Three-index conditions on a few orbitals: PdCl, (9e, 9o)

The bond length is set to 2.26 Å. H is the Coulomb Hamiltonian of 9 electrons in the 9 natural orbitals of a ²A₁ CASSCF/def2-SVP (core potential on Pd) solution, with 13 inner orbitals (7 a₁, 3 b₁, 3 b₂) kept full. This finite model is defined by its integrals in double precision, and its lower bounds say nothing about the continuum.

Orbitals (C2v labels; outer means beyond the valence shells):
1 (b₁), 2 (b₂): Pd 4dπ
3 (a₁), 4 (a₂): Pd 4dδ
5 (a₁): Pd 4dσ
6 (b₁), 7 (b₂): outer Pd f
8 (a₁), 9 (a₂): outer Pd fδ

The determinant Φ with occupations |222210000⟩ and unpaired spins up lies at −586.4067 hartree. E is H's lowest doublet eigenvalue, in millihartree (mEh) from there, and −E will be called the correlation energy. On which orbitals must T1 and T2′ be imposed to mend the DQG lower bound?

Energy bounds are rounded outwards (lower ones down, upper ones up). The gaps and percentages that follow come from the printed numbers.

⟨H⟩ is linear in the one- and two-electron density matrices (the moments), so its minimum under conditions that every state obeys is a lower bound, here certified in interval arithmetic. The minimizing moments are called the optimum. With annihilators a, occupations n = a†a and their total N, ⟨B†B⟩ ≥ 0 for any linear combination B of monomials aa (D), a†a† (Q) or a†a (G). For aaa (T1) or a†aa (T2), the three-electron terms cancel in ⟨B†B + BB†⟩ ≥ 0. T2′ is ⟨B†B + CC†⟩ ≥ 0, where C is of type a†aa and B adds single annihilators to it. The moments are averaged over the doublet (Ψ's below, too), and obey the sum rules ⟨S²⟩ = 3/4 and ⟨X(N − 9)⟩ = 0 for X = 1 or a†a.

Full CI (2,220 ²A₁ functions) gives a state Ψ with the leading weights |222210000⟩ 0.990, |221111100⟩ 0.0021, |112210011⟩ 0.00080, |221110011⟩ 0.00058, |212111010⟩ 0.00047, |121211010⟩ 0.00047 and occupations 1.996, 1.996, 1.994, 1.994, 1.000, 0.005, 0.005, 0.005, 0.005. Ψ proves E ≤ −62.2915 and is numerically exact, so a lower bound's gap to that is its own slack. DQG gives E ≥ −73.59 in 0.2 s, a gap of 11.2985 mEh, or 18% of the correlation energy.

Restricted to k orbitals, T1 and T2′ are matrices with one row for each operator, or k(2k² − k + 1) spin-adapted rows. The DQG optimum, with (uncertified) occupations 1.988, 1.988, 1.988, 1.988, 1.025, 0.006, 0.006, 0.006, 0.006, violates them by over 10⁻⁵ on 14 of the 36 pairs, 62 of the 84 triples and 118 of the 126 quadruples of orbitals. An eigenvalue is the least value of a condition's mean square over B with coefficients of norm 1. Each line below adds the conditions on one of the most violated sets to DQG, or on all sets of a size at once, as separate matrices.
orbitals | rows | lowest eigenvalue | E ≥ | DQG gap closed
{1,8} | 14 | −0.00040 | −73.57 | 0.2%
{1,9} | 14 | −0.00040 | −73.57 | 0.2%
{1,2,8} | 48 | −0.0010 | −73.31 | 2.5%
{1,2,9} | 48 | −0.0010 | −73.31 | 2.5%
{3,5,6} | 48 | −0.00086 | −73.57 | 0.2%
{3,4,8,9} | 116 | −0.0015 | −72.31 | 11%
{1,3,7,9} | 116 | −0.0011 | −73.35 | 2.1%
{1,4,7,8} | 116 | −0.0011 | −73.35 | 2.1%
{2,3,6,9} | 116 | −0.0011 | −73.35 | 2.1%
all pairs | 504 | – | −73.21 | 3.4%
all triples | 4032 | – | −72.80 | 7.0%

Now grow the best of those quadruples, 3, 4 [Pd 4dδ] and 8, 9 [outer Pd fδ], by adding each time the orbital that exposes the lowest eigenvalue. The DQG optimum violates T2′ on the set. Take B₁ = a†₉↓a₈↓a₄↑ and B₂ = a†₈↑a₉↑a₄↑ (braces are anticommutators).
rounded mean of | Ψ | DQG
{B₁†, B₁} = n₄↑n₈↓(1−n₉↓) + (1−n₄↑)(1−n₈↓)n₉↓ = n₉↓ + n₄↑n₈↓ − n₄↑n₉↓ − n₈↓n₉↓ | 0.00204 | 0.00225
{B₂†, B₂} = n₄↑(1−n₈↑)n₉↑ + (1−n₄↑)n₈↑(1−n₉↑) | 0.00155 | 0.00096
{B₁†, B₂} = [n₄↑ + (1−n₄↑)]a†₈↑a†₈↓a₉↓a₉↑ = a†₈↑a†₈↓a₉↓a₉↑ | 0.00050 | 0.00191
In the last column the cross term's size exceeds the Cauchy–Schwarz limit √(0.00225×0.00096) = 0.00147. For B = B₁ − B₂, ⟨B†B + BB†⟩ = 0.00225 + 0.00096 − 2×0.00191 = −0.00061, against 0.00259 in Ψ. With 116 rows on {3,4,8,9} (0.2 s), E ≥ −72.31: 11% of the DQG gap is closed.

Adding orbital 1, 2, 5, 6 or 7 would expose an eigenvalue of −0.00045, −0.00045, about 0, −0.00087 or −0.00087, so 6 [outer Pd f] is next. The previous optimum violates T1 on the enlarged set. For B = a₆↑a₄↑a₃↑, {B†, B} = n₃↑n₄↑n₆↑ + (1−n₃↑)(1−n₄↑)(1−n₆↑) = 1 − n₃↑ − n₄↑ − n₆↑ + n₃↑n₄↑ + n₃↑n₆↑ + n₄↑n₆↑ has the mean 0.0002 in Ψ, but −0.0006 in that optimum.
The previous optimum violates T2′ on the enlarged set. Take B₁ = a†₃↓a₉↑a₆↑, B₂ = a†₆↓a₈↑a₄↑ and B₃ = a†₈↓a₆↑a₄↑, with {B₁†, B₂} = 0.
rounded mean of | Ψ | optimum
{B₁†, B₁} = (1−n₃↓)n₆↑n₉↑ + n₃↓(1−n₆↑)(1−n₉↑) = n₃↓ − n₃↓n₆↑ − n₃↓n₉↑ + n₆↑n₉↑ | 0.99285 | 0.99001
{B₂†, B₂} = n₄↑(1−n₆↓)n₈↑ + (1−n₄↑)n₆↓(1−n₈↑) | 0.00227 | 0.00308
{B₃†, B₃} = n₄↑n₆↑(1−n₈↓) + (1−n₄↑)(1−n₆↑)n₈↓ | 0.00119 | 0.00042
{B₁†, B₃} = [n₆↑ + (1−n₆↑)]a†₈↓a†₉↑a₄↑a₃↓ = a†₈↓a†₉↑a₄↑a₃↓ | 0.01274 | 0.01805
{B₂†, B₃} = −[n₄↑ + (1−n₄↑)]a†₈↑a†₈↓a₆↓a₆↑ = −a†₈↑a†₈↓a₆↓a₆↑ | −0.00041 | −0.00108
For B = B₁ − 11B₂ − 35B₃, the last column gives ⟨B†B + BB†⟩ = 0.99001 + 121×0.00308 + 1225×0.00042 − 70×0.01805 − 770×0.00108 = −0.21791, against 1.51777 in Ψ. With 230 rows on {3,4,6,8,9} (0.3 s), E ≥ −72.06: 14% of the DQG gap is closed.

Adding orbital 1, 2, 5 or 7 would expose an eigenvalue of −0.00068, −0.00068, −0.00040 or −0.0012, so 7 [outer Pd f] is next. The previous optimum violates T1 on the enlarged set. For B = a₇↑a₄↑a₃↑, {B†, B} = n₃↑n₄↑n₇↑ + (1−n₃↑)(1−n₄↑)(1−n₇↑) = 1 − n₃↑ − n₄↑ − n₇↑ + n₃↑n₄↑ + n₃↑n₇↑ + n₄↑n₇↑ has the mean 0.00017 in Ψ, but −0.00017 in that optimum.
The previous optimum violates T2′ on the enlarged set. Take B₁ = a†₇↓a₈↑a₃↑, B₂ = a†₈↓a₆↑a₄↑ and B₃ = a†₈↓a₇↑a₃↑, with {B₁†, B₂} = 0.
rounded mean of | Ψ | optimum
{B₁†, B₁} = n₃↑(1−n₇↓)n₈↑ + (1−n₃↑)n₇↓(1−n₈↑) = n₇↓ − n₃↑n₇↓ + n₃↑n₈↑ − n₇↓n₈↑ | 0.00186 | 0.00183
{B₂†, B₂} = n₄↑n₆↑(1−n₈↓) + (1−n₄↑)(1−n₆↑)n₈↓ | 0.00119 | 0.00115
{B₃†, B₃} = n₃↑n₇↑(1−n₈↓) + (1−n₃↑)(1−n₇↑)n₈↓ | 0.00127 | 0.00078
{B₁†, B₃} = −[n₃↑ + (1−n₃↑)]a†₈↑a†₈↓a₇↓a₇↑ = −a†₈↑a†₈↓a₇↓a₇↑ | −0.00041 | −0.00112
{B₂†, B₃} = [(1−n₈↓) + n₈↓]a†₄↑a†₆↑a₇↑a₃↑ = a†₄↑a†₆↑a₇↑a₃↑ | −0.00096 | −0.00101
For B = B₁ + B₂ + 2B₃, the last column gives ⟨B†B + BB†⟩ = 0.00183 + 0.00115 + 4×0.00078 − 4×0.00112 − 4×0.00101 = −0.00242, against 0.00265 in Ψ. With 402 rows on {3,4,6,7,8,9} (0.4 s), E ≥ −69.84: 33% of the DQG gap is closed.

Adding orbital 1, 2 or 5 would expose an eigenvalue of −0.0010, −0.0010 or −0.00045, so 1 [Pd 4dπ] is next. The previous optimum violates T1 on the enlarged set. Take B₁ = a₉↓a₉↑a₈↑, B₂ = a₈↑a₃↓a₃↑, B₃ = a₉↑a₄↓a₃↑ and B₄ = a₈↑a₁↓a₁↑, with {B₃†, B₄} = 0.
rounded mean of | Ψ | optimum
{B₁†, B₁} = n₈↑n₉↑n₉↓ + (1−n₈↑)(1−n₉↑)(1−n₉↓) = 1 − n₈↑ − n₉↑ − n₉↓ + n₈↑n₉↑ + n₈↑n₉↓ + n₉↑n₉↓ | 0.994354 | 0.995180
{B₂†, B₂} = n₃↑n₃↓n₈↑ + (1−n₃↑)(1−n₃↓)(1−n₈↑) | 0.002030 | 0.002519
{B₃†, B₃} = n₃↑n₄↓n₉↑ + (1−n₃↑)(1−n₄↓)(1−n₉↑) | 0.002020 | 0.002358
{B₄†, B₄} = n₁↑n₁↓n₈↑ + (1−n₁↑)(1−n₁↓)(1−n₈↑) | 0.001492 | 0.000894
{B₁†, B₂} = [n₈↑ + (1−n₈↑)]a†₉↑a†₉↓a₃↓a₃↑ = a†₉↑a†₉↓a₃↓a₃↑ | −0.001479 | −0.002149
{B₁†, B₃} = −[n₉↑ + (1−n₉↑)]a†₈↑a†₉↓a₄↓a₃↑ = −a†₈↑a†₉↓a₄↓a₃↑ | −0.012739 | −0.017517
{B₁†, B₄} = [n₈↑ + (1−n₈↑)]a†₉↑a†₉↓a₁↓a₁↑ = a†₉↑a†₉↓a₁↓a₁↑ | −0.015104 | −0.025362
{B₂†, B₃} = [n₃↑ + (1−n₃↑)]a†₃↓a†₈↑a₉↑a₄↓ = a†₃↓a†₈↑a₉↑a₄↓ | 0.000300 | 0.000299
{B₂†, B₄} = [n₈↑ + (1−n₈↑)]a†₃↑a†₃↓a₁↓a₁↑ = a†₃↑a†₃↓a₁↓a₁↑ | 0.000374 | 0.000722
For B = B₁ − 9B₂ + 7B₃ + 30B₄, the last column gives ⟨B†B + BB†⟩ = 0.995180 + 81×0.002519 + 49×0.002358 + 900×0.000894 + 18×0.002149 − 14×0.017517 − 60×0.025362 − 126×0.000299 − 540×0.000722 = −0.036469, against 1.302840 in Ψ.
The previous optimum violates T2′ on the enlarged set. Take B₁ = a†₉↓a₉↑a₁↑ and B₂ = a†₈↓a₈↑a₁↑.
rounded mean of | Ψ | optimum
{B₁†, B₁} = n₁↑n₉↑(1−n₉↓) + (1−n₁↑)(1−n₉↑)n₉↓ = n₉↓ + n₁↑n₉↑ − n₁↑n₉↓ − n₉↑n₉↓ | 0.00091 | 0.00005
{B₂†, B₂} = n₁↑n₈↑(1−n₈↓) + (1−n₁↑)(1−n₈↑)n₈↓ | 0.00091 | 0.00005
{B₁†, B₂} = [n₁↑ + (1−n₁↑)]a†₈↓a†₉↑a₉↓a₈↑ = a†₈↓a†₉↑a₉↓a₈↑ | 0.00009 | −0.00015
In the last column the cross term's size exceeds the Cauchy–Schwarz limit √(0.00005×0.00005) = 0.00005. For B = B₁ + B₂, ⟨B†B + BB†⟩ = 0.00005 + 0.00005 − 2×0.00015 = −0.00020, against 0.00200 in Ψ. With 644 rows on {1,3,4,6,7,8,9} (0.7 s), E ≥ −68.80: 42% of the DQG gap is closed.

Adding orbital 2 or 5 would expose an eigenvalue of −0.0014 or −0.00083, so 2 [Pd 4dπ] is next. With 968 rows on {1,2,3,4,6,7,8,9} (1.9 s), E ≥ −63.836: 86% of the DQG gap is closed.

Orbital 5 [Pd 4dσ] comes last. With 1,386 rows on {1,2,3,4,5,6,7,8,9} (4.2 s), E ≥ −62.3785: 99.2% of the DQG gap is closed, and 0.0870 mEh (0.14% of the correlation energy) is left.

So 8 of the 9 orbitals, with 70% of the rows, bring 87% of what all 9 gain.